Raising a lower bound one Pauli string at a time: 6 electrons in 8 orbitals of the cation B[CH+]C

The cation C₂H₆B⁺ (SMILES B[CH+]C, with its heavy atoms numbered from the left). Its heavy atoms lie in the xy plane. Bond lengths in Å: B–C2 1.48; B–H4, B–H5 1.17. We keep 6 electrons in 8 localized RHF/6-31G orbitals, and freeze the other 16. Filled in the mean field: 1 = σ(B–C2), 2 = σ(B–H4), 3 = σ(B–H5). Empty: 4 = pz(C2), 5 = p(B), 6 = σ*(B–C2), 7 = σ*(B–H4), 8 = σ*(B–H5).

We keep only the states in which each of the orbital pairs (1, 6), (2, 7) and (3, 8) holds one up and one down electron. Orbitals 4 and 5 stay empty. Each electron is then a qubit, which is 0 in the first orbital of its pair and 1 in the second. Qubits 1, 2 and 3 are the pairs' up electrons, and 4, 5 and 6 their down electrons. Leaving out states can only raise the energy, so a lower bound for these qubits is not one for the whole active space. In Pauli strings, with rounded coefficients in millihartree and without its constant or any very small terms, H is defined as the average of this sum and its image under the exchange of qubits 1 ↔ 4, 2 ↔ 5 and 3 ↔ 6:
53 X1 − 1021 Z1 − 26 X2 − 833 Z2 − 26 X3 − 833 Z3 + 17 X1X2 − 2 X1Z2 − 2 Y1Y2 + 4 Z1X2 + 17 X1X3 − 2 X1Z3 − 2 Y1Y3 + 4 Z1X3 + 127 X1X4 − 38 X1Z4 + 18 Z1Z4 + 40 X1X5 − 6 X1Z5 + 40 X1X6 − 6 X1Z6 + 16 X2X3 + 142 X2X5 + 23 X2Z5 + 12 Z2Z5 + 42 X2X6 − 2 Z2Z6 + 142 X3X6 + 23 X3Z6 + 12 Z3Z6

E₀ is the lowest eigenvalue of this H. Its energy is linear in the moments, the expectation values of Pauli strings. As H is real, we can take the state to be real, so that strings with an odd number of Y's have moment zero. We also average the state over the exchange, so that a string and its image have the same moment. Minimizing ⟨H⟩ over all values of the moments that meet a chosen set of necessary conditions is a semidefinite program, and gives a lower bound (the moment or sum-of-squares hierarchy, or bootstrap).

The conditions that we impose are:
- Box bounds: every moment is within ±1.
- The square O†O has ⟨O†O⟩ ≥ 0 for every real combination O of the operators in a chosen basis, so that their moment matrix ⟨A†B⟩ is positive semidefinite. The basis can hold 1 and any string on one or two qubits, times i if it has an odd number of Y's. Products follow from X² = Y² = Z² = 1, XY = iZ, YZ = iX and ZX = iY. A moment enters the program when it first appears in H or in a condition, so a larger basis can bring new unknowns. So we test a candidate on the known part of its matrix, leaving out the operators whose products with it are new moments.

This H is small enough to diagonalize, so we do that first. To make a trial state, we take the main kets of the exact lowest state, and optimize and round their amplitudes. This trial state, which we don't normalize, gives an upper bound. Its kets give the qubits in order, with Z = 1 on 0 and Z = −1 on 1.
ψ = 500|000000⟩ − 42|010010⟩ − 42|001001⟩ − 31|100100⟩ − 6|001010⟩ − 6|010001⟩ − 5|010100⟩ − 5|001100⟩ − 5|100010⟩ − 5|100001⟩ + 4|011011⟩ + 3|110110⟩ + 3|101101⟩ + |100000⟩ − |010000⟩ − |110000⟩ − |001000⟩ − |101000⟩ + |000100⟩ − |000010⟩ − |000110⟩ − |000001⟩ − |000101⟩
Its energy is U ≈ −2680.130, and its correlation energy, counted from its first ket, is 33. By the gap we mean U minus the lower bound, and by a gain or loss a rise or fall of the lower bound. We also use E₀ to judge our progress and decide when to stop.

We start with these operators in the basis:
Basis: 1, X1, Z1, Z2, Z3, X4, Z4, Z5, Z6, X1X4, X1Z4, Z1X4, X1X5, X1X6, X2X4, X2X5, X2X6, X3X4, X3X5, X3X6
The bound is then −2769.6.

At each step we look for single operators or small groups that would rule out the current minimizer, and shortlist them, mainly by cheap estimates that use ψ. We try each candidate by solving again, and keep the one that raises the bound most per operator. Those that we show or work through are picked afterwards: the winner, and a sample that favours large gains and violations. Choices are made before rounding, and ties or very near ties are broken arbitrarily. Gains, losses and computed bounds follow from the rounded gaps, so a very small gain or loss shows as zero. Moments, matrix entries, weights and other diagnostics are each rounded from unrounded values, so they can disagree in the last digits, or show as zero when small. Numbers are computed in floating point unless they are called proved. Proved bounds are rounded outwards, and the windows between them come from the printed numbers, as do percentages. By the minimizer we mean the optimal moments, taken near their analytic centre if they aren't unique.

The dual solution is a certificate: it writes ⟨H⟩ as the bound plus nonnegative terms, such as weighted squares. A term's slack is its value in ψ, so the slacks add up to the gap and show where the bound, or ψ, falls short. In a tight certificate, an operator's square can therefore have a large weight only if the operator nearly annihilates ψ. A certificate's split into squares isn't unique, so squares that we quote in different places can come from different splits.

Step 1. The gap is 89.5. We try 30 candidates, and show 12.
Terms with most slack, taking at most one from each block: 23(1 + ⟨X2Z5⟩) has 23; 23(1 + ⟨X3Z6⟩) has 23.
(a) The minimizer has ⟨X2Z5⟩ = −1 (0.00 in ψ; coefficient 23 in ⟨H⟩, counting every term with this moment), ⟨X2⟩ = 0.94 (0.00 in ψ; coefficient −26 in ⟨H⟩) and ⟨Z2⟩ = 0.98. For O = Z5 − X2Z5 − 1,
⟨O†O⟩ = 3 − 2⟨X2⟩ − 2⟨Z2⟩ + 2⟨X2Z5⟩ = 3.00 − 1.88 − 1.96 − 2.00 = −2.84, against 1.0 in ψ.
Adding X2Z5 would bring in 12 new moments, and constrain ⟨X2Z5⟩, whose box-bound term has slack 23. It gains 30.1.
(b) The minimizer has ⟨X3Z6⟩ = −1 (0.00 in ψ; coefficient 23 in ⟨H⟩), ⟨X3⟩ = 0.94 (0.00 in ψ; coefficient −26 in ⟨H⟩) and ⟨Z3⟩ = 0.98. For O = Z3 + X6 − 1,
⟨O†O⟩ = 3 + 2⟨X3Z6⟩ − 2⟨Z3⟩ − 2⟨X3⟩ = 3.00 − 2.00 − 1.96 − 1.88 = −2.84, against 1.0 in ψ.
Adding X6 would bring in 7 new moments, and constrain ⟨X3Z6⟩, whose box-bound term has slack 23. It gains 30.0.
Gains from other candidates: X2 → 30.0; X3 → 30.0; X5 → 30.0; X1Z2 → 28.5; Z1X3 and Z1Z6 → 30.5; Z1X5 → 11.3; iZ2Y5 → 22.6; X3Z6 → 30.1; iY3Z6 → 22.6; Z3X6 → 30.1.
We keep X2Z5. The new certificate has X2Z5 in the square of Z5 + 0.97 Z2 − 0.05 X2Z5 − 1.99 + …, with weight 106, and its cross terms with X2Z5 supply all of the coefficient 23 of ⟨X2Z5⟩ in ⟨H⟩.

Step 2. The gap is 59.4. We try 30 candidates, and show 13.
Terms with most slack: 23(1 + ⟨X3Z6⟩) has 23; the square of X1 + 0.98 X4 − 0.92 X1X6 − 0.91 X3X4 + … with weight 3.5 has 14.
(a) The minimizer has ⟨X3⟩ = 1.00 (0.00 in ψ; coefficient −26 in ⟨H⟩), ⟨X3Z6⟩ = −1 (0.00 in ψ; coefficient 23 in ⟨H⟩) and ⟨Z3⟩ = 0.99. For O = Z3 − Z3X6 − 1,
⟨O†O⟩ = 3 − 2⟨X3⟩ − 2⟨Z3⟩ + 2⟨X3Z6⟩ = 3.00 − 2.00 − 1.98 − 2.00 = −2.98, against 1.0 in ψ.
Adding Z3X6 would bring in 13 new moments, and constrain ⟨X3Z6⟩, whose box-bound term has slack 23. It gains 38.6.
(b) For O = Z3 + X6 − 1,
⟨O†O⟩ = 3 + 2⟨X3Z6⟩ − 2⟨Z3⟩ − 2⟨X3⟩ = 3.00 − 2.00 − 1.98 − 2.00 = −2.98, against 1.0 in ψ.
Adding X6 would bring in 6 new moments, and constrain ⟨X3Z6⟩, whose box-bound term has slack 23. It gains 39.1.
Gains from other candidates: X3 → 39.0; iY3 → 29.4; iY6 → 29.4; X1X3 and X1Z6 → 37.7; X1Z3 → 37.1; iY1X3 and iY1Z6 → 39.1; Z1X6 → 16.3; iZ3Y4 and iY4X6 → 39.0; X3Z6 → 38.6; iZ3Y6 → 22.5; X4Z6 → 37.1.
We keep X6. The new certificate has X6 in the square of Z3 − 0.2 Z6 + 0.05 X6 − 0.81 + …, with weight 243, and its cross terms with X6 supply all of the coefficient 23 of ⟨X3Z6⟩ in ⟨H⟩.

If a square averages to −v at the minimizer, forcing it up to zero should raise the bound by about kv²/2, where k is its stiffness. A new operator often gains more than that, since it allows other squares too. One extra solve gives the stiffness of every square: 1/k = gᵀ(∇²Φ)⁻¹g, where g is the gradient of that average with respect to the independent moments, and Φ = −μ Σ log det is the interior-point solver's barrier, summed over the blocks and scalar inequalities, at the central path's point with μ = gap/200. These estimates can be a poor guide, so we leave them out at steps where box bounds account for much of the gap, and out of a step's table, or its set of worked examples, if that has an estimate far above the gap.

Step 3. The gap is 20.34. We try 30 candidates, and show 6.
Terms with most slack: the square of Z5 − 0.65 X2X5 − 0.35 X1X5 − 0.62 + … with weight 13 has 8; 2.0(1 − ⟨Y1Y2⟩) has 2.0; 2.0(1 − ⟨Y1Y3⟩) has 2.0.
The off-diagonal moments that lower the minimizer's energy most, relative to ψ, are ⟨X1X2⟩ = −0.54 (0.00 in ψ; coefficient 17 in ⟨H⟩), ⟨X1X3⟩ = −0.47 (0.00 in ψ; coefficient 17 in ⟨H⟩), ⟨X2X3⟩ = −0.48 (0.00 in ψ; coefficient 16 in ⟨H⟩) and ⟨Y1Y2⟩ = 1 (0.01 in ψ; coefficient −2 in ⟨H⟩).
The minimizer has ⟨Y1Y3⟩ = 1 (0.01 in ψ; coefficient −2 in ⟨H⟩) and ⟨Z1Z4⟩ = 1. For O = Z1 − 0.7 Z4 + 0.7 iX1Y3,
⟨O†O⟩ = 1.98 − 1.4⟨Z1Z4⟩ − 1.4⟨Y1Y3⟩ = 1.98 − 1.40 − 1.40 = −0.82, against 0.57 in ψ.
Adding iX1Y3 would bring in the new moment ⟨Y1Y3X4⟩, and give the enlarged matrix the lowest eigenvalue −0.59, whose eigenvector's square has stiffness 55, which suggests a gain of 10. It gains 2.97.
Other candidates:
add | lowest eigenvector of the enlarged matrix | eigenvalue −v | eigenvector's square in ψ | k | kv²/2 | gain
Y1Y4 | 0.7 X1X4 + 0.5 Y1Y4 + 0.3 X1X5 + 0.3 X2X4 + … | −0.42 | 0.30 | 190 | 17 | 5.90
X1Z5 | 0.6 X1Z5 + 0.5 X2Z5 − 0.4 X1Z4 − 0.4 X1 + … | −0.79 | 0.41 | 1.4 | 0.44 | 0.85
Y2Y4 | 0.7 X2X4 + 0.5 Y2Y4 + 0.3 X2X5 + 0.3 X1X4 + … | −0.41 | 0.31 | 310 | 26 | 9.77
iX2Y5 | 0.6 X2X5 + 0.6 iX2Y5 + 0.5 X1X5 − 0.1 X3X4 + … | −0.73 | 0.34 | 3.6 | 1.0 | 5.49
iY2X5 | 0.6 X2X5 + 0.6 iY2X5 + 0.5 X2X4 − 0.2 X1X6 + … | −0.72 | 0.34 | 3.6 | 0.93 | 5.48
We keep Y2Y4. To see why Y2Y4 and X2X4 go together, note that Y2Y4|000000⟩ = −X2X4|000000⟩. So this ket of ψ is annihilated by Y2Y4 + X2X4. Its square averages to 0.044 in ψ, against 1.0 for Y2Y4 alone. The new certificate has Y2Y4 in the square of X2X4 + 0.96 Y2Y4 + 0.36 Z4 − 0.34 Z2 + …, with weight 27.

In tables, O combines the new operators, and perhaps some already in the basis, so that its square has a negative average at the minimizer.

Step 4. The gap is 10.57. We try 30 candidates, and show 10.
Terms with most slack: the square of X2X4 + 0.95 Y2Y4 − 0.36 Z5 + 0.76 + … with weight 25 has 3.2; 2.0(1 − ⟨Y1Y2⟩) has 2.0.
Off the diagonal, the energy is lowered most by ⟨X2X3⟩ = −0.23 (0.00 in ψ; coefficient 16 in ⟨H⟩), ⟨X1X3⟩ = −0.22 (0.00 in ψ; coefficient 17 in ⟨H⟩) and ⟨Y1Y2⟩ = 1 (0.01 in ψ; coefficient −2 in ⟨H⟩).
The minimizer has ⟨Y1Y3⟩ = 1 (0.01 in ψ; coefficient −2 in ⟨H⟩) and ⟨Z1Z4⟩ = 1.00. For O = Z1 − 0.7 Z4 + 0.7 iX1Y3,
⟨O†O⟩ = 1.98 − 1.4⟨Z1Z4⟩ − 1.4⟨Y1Y3⟩ = 1.98 − 1.40 − 1.40 = −0.82, against 0.57 in ψ.
Adding iX1Y3 would bring in the new moment ⟨Y1Y3X4⟩. It gains 3.20.
Other candidates:
add | O | ⟨O†O⟩ | in ψ | gain
Y1Y3 | Z1 + Y1Y3 − 1.4 | −1.6 | 1.2 | 2.00
Y1Y4 | Y1Y4 + 0.7 X1X4 − 0.7 Y2Y4 | −0.82 | 0.57 | 3.44
iY1X6, iY2X6 | iY1X6 + 0.7 X1X6 − 0.7 iY2X6 | −0.81 | 0.58 | 3.52
iX2Y5 | X2X5 + 0.8 iX2Y5 − 0.4 X1Z4 − 0.4 Z1X4 | −0.51 | 0.42 | 2.49
Y2Y5 | Y2Y5 − 0.7 Y2Y4 + 0.7 X2X5 | −0.82 | 0.57 | 3.08
Y2Y6 | Y2Y6 − 0.7 Y2Y4 + 0.7 X2X6 | −0.79 | 0.61 | 2.33
iX4Y5 | Z4 − 0.7 Z1 + 0.7 iX4Y5 | −0.82 | 0.57 | 2.29
iY4X5 | Z5 − 0.7 Z2 + 0.7 iY4X5 | −0.82 | 0.57 | 3.49
iY4X6 | Z6 − 0.7 Z3 + 0.7 iY4X6 | −0.82 | 0.57 | 3.25
We keep iY4X5. The new certificate has iY4X5 in the square of X2X4 + 0.95 Y2Y4 − 0.16 iY4X5 − 0.15 Z5 + 1.05 + …, with weight 43, and its cross terms with iY4X5 supply all of the coefficient −2 of ⟨Y1Y2⟩ in ⟨H⟩.

Step 5. The gap is 7.08. We try 30 candidates, and show 10.
Terms with most slack: 2.0(1 − ⟨Y1Y3⟩) has 2.0; the square of X2X4 + 0.96 Y2Y4 − 0.35 Z3 + 0.68 + … with weight 43 has 1.8.
(a) The minimizer has ⟨Y1Y3⟩ = 1 (0.01 in ψ; coefficient −2 in ⟨H⟩) and ⟨Z3Z6⟩ = 1.00. For O = Z6 − 0.7 Z3 + 0.7 iY4X6,
⟨O†O⟩ = 1.98 − 1.4⟨Z3Z6⟩ − 1.4⟨Y1Y3⟩ = 1.98 − 1.40 − 1.40 = −0.82, against 0.57 in ψ.
Adding iY4X6 would bring in the new moment ⟨Z1X3Z4⟩. It gains 3.36.
(b) The minimizer has ⟨Z1Z4⟩ = 1.00. For O = Z4 − 0.7 Z1 + 0.7 iX4Y6,
⟨O†O⟩ = 1.98 − 1.4⟨Z1Z4⟩ − 1.4⟨Y1Y3⟩ = 1.98 − 1.40 − 1.40 = −0.82, against 0.57 in ψ.
Adding iX4Y6 would bring in the new moments ⟨Y1Y3X4⟩ and ⟨Z1Y3Y5⟩. It gains 3.13.
Gains from other candidates: iY1 → 0.96; X2 → 1.49; iY4 and iY6 → 4.84; iX1Y3 → 3.26; iY1X3 → 3.26; iY1Z4 → 0.93; iX2Y4 and iX2Y6 → 2.90; Y2Y6 → 1.86.
We keep iY4X6.

Step 6. The gap is 3.72. We try 29 candidates, and show 9.
Off the diagonal, the energy is lowered most by ⟨X2X3⟩ = −0.16 (0.00 in ψ; coefficient 16 in ⟨H⟩), ⟨X1X4⟩ = −0.131 (−0.124 in ψ; coefficient 127 in ⟨H⟩), ⟨X3Z6⟩ = −0.04 (0.00 in ψ; coefficient 23 in ⟨H⟩) and ⟨X1Z5⟩ = 0.12 (0.00 in ψ; coefficient −6 in ⟨H⟩).
add | eigenvector | −v | in ψ | k | kv²/2 | gain
iY1 | 0.6 iY1 + 0.4 X1Z4 − 0.4 X2X5 + 0.4 X1 + … | −0.50 | 0.47 | 16 | 2.0 | 1.13
iY4 | 0.6 iY4 + 0.4 Z1X4 − 0.4 X2X5 + 0.4 X4 + … | −0.50 | 0.47 | 15 | 1.9 | 1.14
iY1Z4 | 0.6 iY1Z4 + 0.4 X1Z4 + 0.4 X1 − 0.4 X2X5 + … | −0.45 | 0.49 | 17 | 1.7 | 1.13
iZ1Y4 | 0.6 iZ1Y4 + 0.4 Z1X4 + 0.4 X4 − 0.4 X2X5 + … | −0.45 | 0.49 | 17 | 1.7 | 1.14
X1Z5 | 0.6 X1Z5 + 0.4 X2X5 − 0.4 X1Z4 − 0.4 X1 + … | −0.55 | 0.38 | 3.7 | 0.56 | 0.90
iY1Z6 | 0.6 X1 − 0.5 X2X5 + 0.5 iY1Z6 + 0.2 Z1X4 + … | −0.33 | 0.38 | 19 | 1.0 | 1.01
Z2X4 | 0.6 Z2X4 + 0.4 X2X5 − 0.4 Z1X4 − 0.4 X4 + … | −0.55 | 0.37 | 3.7 | 0.56 | 0.90
iX2Y5 | 0.8 X2X5 + 0.5 iX2Y5 − 0.2 Z1X4 − 0.2 X1Z4 + … | −0.49 | 0.34 | 6.8 | 0.82 | 1.73
iY2X5 | 0.8 X2X5 + 0.5 iY2X5 − 0.2 Z1X4 − 0.2 X1Z4 + … | −0.49 | 0.34 | 7.0 | 0.84 | 1.76
We keep iY2X5. Note that iY2X5|000000⟩ = −X2X5|000000⟩. So this ket of ψ is annihilated by iY2X5 + X2X5. Its square averages to 0.029 in ψ, against 1.0 for iY2X5 alone. The new certificate has iY2X5 in the square of X2X5 + 0.97 iY2X5 − 0.57 Z3 + 0.57 Z6 + …, with weight 72.

Step 7. The gap is 1.955. We try 29 candidates, and show 12.
(a) The minimizer has ⟨X1X3Z4X6⟩ = 0.73 (0.00 in ψ; coefficient 0 in ⟨H⟩) and ⟨Z3⟩ = 0.98. For O = X3X6 + 0.8 iY3X6 − 0.6 X1Z4,
⟨O†O⟩ = 2 − 1.6⟨Z3⟩ − 1.2⟨X1X3Z4X6⟩ = 2.00 − 1.57 − 0.88 = −0.45, against 0.42 in ψ.
Adding iY3X6 would bring in 6 new moments, and give eigenvalue −0.48 and stiffness 2.2, so we expect 0.25. It gains 0.375.
(b) The minimizer has ⟨X2X3X6⟩ = −0.64 (0.00 in ψ; coefficient 0 in ⟨H⟩), ⟨X1X3X6⟩ = 0.64 (0.00 in ψ; coefficient 0 in ⟨H⟩) and ⟨X1X2⟩ = 0.00. For O = X6 + 0.7 iY6 − 0.5 X3X4 + 0.5 X3X5,
⟨O†O⟩ = 1.99 − 1.4⟨Z3⟩ − ⟨X1X3X6⟩ + ⟨X2X3X6⟩ − 0.5⟨X1X2⟩ = 1.99 − 1.37 − 0.64 − 0.64 + 0.00 = −0.66, against 0.61 in ψ.
Adding iY6 would bring in the new moments ⟨X2Z6⟩, ⟨Y1X2Y3⟩ and ⟨X2Y3Y5⟩, and give eigenvalue −0.36 and stiffness 6.1, so we expect 0.40. It gains 0.923.
Gains from other candidates: iY1 → 0.389; X2 → 0.467; X2, iX3Y6 and iY3X6 → 1.008; X3 and iY3 → 1.099; Z1X3 and X3Z4 → 0.341; iY1Z6 → 0.350; iZ3Y4 → 0.361; iX3Y6 → 0.343; iY4Z6 → 0.343; Z4X6 → 0.243.
We keep iY6.

Step 8. The gap is 1.032. We try 29 candidates, and show 11.
(a) The minimizer has ⟨X1X2X6⟩ = 0.78 (0.00 in ψ; coefficient 0 in ⟨H⟩), ⟨X2X3Z5X6⟩ = 0.50 (0.00 in ψ; coefficient 0 in ⟨H⟩), ⟨Z2⟩ = 0.98, ⟨X1X3⟩ = −0.01, ⟨X2X3X6⟩ = −0.03 and ⟨X1X2Z5X6⟩ = 0.17. For O = X2 − 0.9 X2Z5 − 0.5 X1X6 + 0.4 X3X6,
⟨O†O⟩ = 2.22 − 1.8⟨Z2⟩ − ⟨X1X2X6⟩ + 0.8⟨X2X3X6⟩ + 0.9⟨X1X2Z5X6⟩ − 0.72⟨X2X3Z5X6⟩ − 0.4⟨X1X3⟩ = 2.22 (diagonal) − 2.77 (cross terms) = −0.55, against 0.45 in ψ.
Adding X2 would bring in the new moments ⟨Z1X5⟩, ⟨X2Z3⟩ and ⟨X1X2Z4⟩, and give eigenvalue −0.35 and stiffness 0.26, so we expect 0.016. It gains 0.458.
(b) The minimizer has ⟨X1X2Z4X6⟩ = 0.79 (0.00 in ψ; coefficient 0 in ⟨H⟩) and ⟨Z1Z4⟩ = 1.00. For O = X1Z4 + 0.8 iY1 − 0.6 X2X6,
⟨O†O⟩ = 2 − 1.6⟨Z1Z4⟩ − 1.2⟨X1X2Z4X6⟩ = 2.00 − 1.60 − 0.95 = −0.55, against 0.40 in ψ.
Adding iY1 would bring in 4 new moments, and give eigenvalue −0.48 and stiffness 1.2, so we expect 0.14. It gains 0.247.
Gains from other candidates: iY4 → 0.233; X5 and iZ2Y5 → 0.557; X1X2 → 0.105; X1Z6 → 0.188; iY1Z6 → 0.195; iZ3Y4 → 0.213; iX3Y5 → 0.157; X4Z5 → 0.174; iY4Z6 → 0.185.
We keep X2.

Step 9. The gap is 0.574. We try 29 candidates, and show 9.
(a) The minimizer has ⟨X1Z6⟩ = 0.052 (0.00 in ψ; coefficient −6 in ⟨H⟩), ⟨X1Z4⟩ = 0.005, ⟨Z1Z4⟩ = 0.999 and ⟨Z1Z6⟩ = 0.975. For O = Z1 − Z4 + 0.6 X4 + 0.6 iZ3Y4,
⟨O†O⟩ = 2.72 − 2⟨Z1Z4⟩ + 1.2⟨X1Z4⟩ − 1.2⟨X1Z6⟩ − 0.72⟨Z1Z6⟩ = 2.720 − 1.998 + 0.006 − 0.062 − 0.702 = −0.036, against 0.018 in ψ.
Adding iZ3Y4 would bring in 6 new moments, and give eigenvalue −0.033 and stiffness 110, so we expect 0.060. It gains 0.216.
(b) The minimizer has ⟨X1X2Z4X6⟩ = 0.61 (0.00 in ψ; coefficient 0 in ⟨H⟩). For O = Z1X4 + 0.9 iY4 − 0.5 X3X5,
⟨O†O⟩ = 2.06 − 1.8⟨Z1Z4⟩ − ⟨X1X2Z4X6⟩ = 2.06 − 1.80 − 0.61 = −0.35, against 0.26 in ψ.
Adding iY4 would bring in the new moment ⟨Y1X2Y5⟩, and give eigenvalue −0.28 and stiffness 1.0, so we expect 0.039. It gains 0.207.
Gains from other candidates: iY1 → 0.209; X3 → 0.196; Z1X3 and X3Z4 → 0.182; iY1Z4 → 0.196; iX1Y6 → 0.145; iY1X6 → 0.194; X3Z4 and iY3Z4 → 0.137.
We keep iZ3Y4. The new certificate has iZ3Y4 in the square of Z4 + 0.97 Z2 − 0.07 iZ3Y4 − 2.03 + …, with weight 43, and its cross terms with iZ3Y4 supply −5.8 of the coefficient −6 of ⟨X1Z6⟩ in ⟨H⟩.

Step 10. The gap is 0.358. We try 29 candidates, and show 7.
Off the diagonal, the energy is lowered most by ⟨X2X3⟩ = −0.017 (0.004 in ψ; coefficient 16 in ⟨H⟩), ⟨X1X3⟩ = −0.007 (−0.001 in ψ; coefficient 17 in ⟨H⟩), ⟨X1X2⟩ = −0.005 (−0.001 in ψ; coefficient 17 in ⟨H⟩) and ⟨X2X6⟩ = −0.0249 (−0.0237 in ψ; coefficient 42 in ⟨H⟩).
add | eigenvector | −v | in ψ | k | kv²/2 | gain
iY4 | 0.7 iY4 + 0.4 X4 + 0.4 Z1X4 − 0.2 X6 + … | −0.017 | 0.049 | 7.8 | 0.001 | 0.012
iX1Y4 | 0.7 X1X4 + 0.6 iX1Y4 − 0.3 X3X5 − 0.3 X2X6 + … | −0.21 | 0.19 | 0.77 | 0.017 | 0.034
iY1X4 | 0.7 X1X4 + 0.6 iY1X4 − 0.3 X3X5 − 0.3 X2X6 + … | −0.21 | 0.18 | 0.77 | 0.017 | 0.038
Z2X3 | 0.7 X6 + 0.7 iY6 + 0.1 Z2X3 + 0.09 X3X5 + … | −0.0091 | 0.011 | 490 | 0.020 | 0.024
iY2X4 | 0.7 iY2X4 − 0.5 Y2Y4 + 0.4 X2X4 − 0.4 X1X6 + … | −0.17 | 0.17 | 0.69 | 0.010 | 0.103
X3Z6 | 0.7 iY6 + 0.7 X6 + 0.1 X3Z6 + 0.1 X3X5 + … | −0.0094 | 0.011 | 460 | 0.020 | 0.028
X5X6 | 0.5 X2X5 + 0.5 iY2X5 + 0.03 X5X6 + 0.6 + … | −0.00086 | 0.00057 | 310000 | 0.11 | 0.157
We keep X5X6.

Step 11. The gap is 0.201. We try 29 candidates, and show 11.
Terms with most slack: the square of Z6 + 0.47 Z3 + 0.46 Z4 − 2.15 + … with weight 144 has 0.07.
(a) The minimizer has ⟨X2X3X6⟩ = −0.109 (0.00 in ψ; coefficient 0 in ⟨H⟩), ⟨X2⟩ = −0.01, ⟨Z3⟩ = 0.9853 and ⟨X3X6⟩ = −0.167. For O = X6 + iY6 + 0.2 X3 + 0.1 X3X5,
⟨O†O⟩ = 2.05 − 2⟨Z3⟩ + 0.4⟨X3X6⟩ + 0.2⟨X2X3X6⟩ + 0.04⟨X2⟩ = 2.0500 − 1.9706 − 0.0668 − 0.0218 − 0.0004 = −0.0096, against 0.012 in ψ.
Adding X3 would bring in the new moments ⟨Y1Y6⟩ and ⟨Y1Y5X6⟩, and give eigenvalue −0.0083 and stiffness 410, so we expect 0.014. It gains 0.073.
(b) The minimizer has ⟨X1Y2Y4X6⟩ = −0.44 (0.00 in ψ; coefficient 0 in ⟨H⟩) and ⟨Z2⟩ = 0.99. For O = Y2Y4 − 0.9 iX2Y4 + 0.4 X1X6,
⟨O†O⟩ = 1.97 − 1.8⟨Z2⟩ + 0.8⟨X1Y2Y4X6⟩ = 1.970 − 1.782 − 0.352 = −0.164, against 0.20 in ψ.
Adding iX2Y4 would bring in the new moment ⟨Y1Y3X5⟩, and give eigenvalue −0.16 and stiffness 0.36, so we expect 0.005. It gains 0.059.
Gains from other candidates: iZ1Y2 and iY2Z4 → 0.041; X1X3, iY1X3 and Z1Z3 → 0.060; Z1X3 → 0.034; iX1Y4 → 0.032; iY1X4 → 0.036; iX1Y5, iY1X5 and Y1Y5 → 0.068; Z3X6 → 0.037; iX4Y6 → 0.056; iY5Z6 → 0.022.
We keep X3.

Step 12. The gap is 0.128. We try 29 candidates, and show 10.
add | eigenvector | −v | in ψ | k | kv²/2 | gain
iY1 | 0.6 iY1 − 0.5 iY2X5 − 0.5 X2X5 + 0.3 X1 + … | −0.035 | 0.0008 | 6.7 | 0.004 | 0.017
Y1Y2 | 0.6 Y2Y4 + 0.6 X2X4 − 0.2 iZ3Y4 − 0.08 Y1Y2 + … | −0.0051 | 0.0045 | 620 | 0.008 | 0.010
Z1X2 | 0.5 Z1X2 − 0.4 X6 − 0.4 iY6 − 0.3 X2 + … | −0.022 | 0.0059 | 18 | 0.004 | 0.021
iX1Y4 | 0.7 X1X4 + 0.6 iX1Y4 − 0.2 X5X6 − 0.2 X3X5 + … | −0.13 | 0.11 | 0.072 | 0.001 | 0.014
iY1X4 | 0.7 X1X4 + 0.6 iY1X4 − 0.2 X5X6 − 0.2 X2X6 + … | −0.13 | 0.11 | 0.072 | 0.001 | 0.016
iX2Y4 | 0.7 iX2Y4 − 0.4 Y2Y4 + 0.4 X2X4 − 0.2 X3X6 + … | −0.11 | 0.13 | 0.071 | <0.001 | 0.025
iY2Z4 | 0.5 X1Z4 − 0.5 X1 + 0.3 X2 + 0.3 iY2Z4 + … | −0.0047 | 0.0031 | 140 | 0.002 | 0.015
iY2Z5 | 0.5 iY2Z5 + 0.4 X1Z4 + 0.4 X2 − 0.4 X1 + … | −0.010 | 0.0013 | 73 | 0.004 | 0.026
X4X5 | 0.6 X4X5 + 0.6 iY4X5 − 0.3 X6 − 0.3 iY6 + … | −0.086 | 0.045 | 0.18 | 0.001 | 0.052
iX4Y6 | 0.5 iY4X6 − 0.5 iX4Y6 + 0.4 Z4 − 0.3 Z6 + … | −0.0050 | 0.0015 | 270 | 0.003 | 0.022
We keep X4X5. Note that X4X5|000000⟩ = −iY4X5|000000⟩. So this ket of ψ is annihilated by X4X5 + iY4X5. Its square averages to 0.016 in ψ, against 1.0 for X4X5 alone. The new certificate has X4X5 in the square of X4X5 + 0.98 iY4X5 + 0.62 X2X5 + 0.6 iY2X5 + …, with weight 29, and its cross terms with X4X5 supply 36 of the coefficient 40 of ⟨X1X5⟩ in ⟨H⟩.

With 12 operators added, the bound is −2680.206 and the gap is 0.076. We stop here, because little is left to gain in this way.

Putting every allowed operator into the basis would leave a gap of 0.029.

To see which of the first 11 choices still matter, we take each out of the final basis in turn:
operators | gain when added | loss if removed now
X2Z5 | 30.1 | 0.344
X6 | 39.1 | 0.584
Y2Y4 | 9.77 | 0.039
iY4X5 | 3.49 | 2.009
iY4X6 | 3.36 | 2.025
iY2X5 | 1.76 | 0.055
iY6 | 0.923 | 0.585
X2 | 0.458 | 0.351
iZ3Y4 | 0.216 | 0.046
X5X6 | 0.157 | 0.156
X3 | 0.073 | 0.060

The sum-of-squares certificate for the conditions that we chose, rounded to rational numbers and verified in exact arithmetic, proves E₀ ≥ −2680.207. These are some of its main squares:
weight | operator | slack
443 | Z4 − 0.13 X1X4 + 0.06 Z3 − 1.14 + … | 0.018
289 | X2X5 + 0.99 iY2X5 + 0.06 X4X5 + 0.18 + … | 0.010
226 | Z6 − 0.17 X3X6 − 0.12 Z1 − 1.03 + … | 0.016
164 | X6 + 0.99 iY6 + 0.17 X3 + 0.05 Z3 + … | 0.012
86 | Z2 − 0.28 Z3 − 0.18 Z1 − 0.59 + … | 0.006
31 | Z5 − 0.31 Z1 + 0.17 iY2X5 − 0.61 + … | 0.002
Note that Z4|000000⟩ = |000000⟩. So this ket of ψ is annihilated by Z4 − 1. Its square averages to 0.016 in ψ, against 1.0 for Z4 alone.

With the trial state, we have proved −2680.207 ≤ E₀ ≤ −2680.130, a window of 0.077, or 0.23% of ψ's correlation energy. Our earlier diagonalization gave E₀ ≈ −2680.159, so the lower bound is off by 0.048 and the upper by 0.029.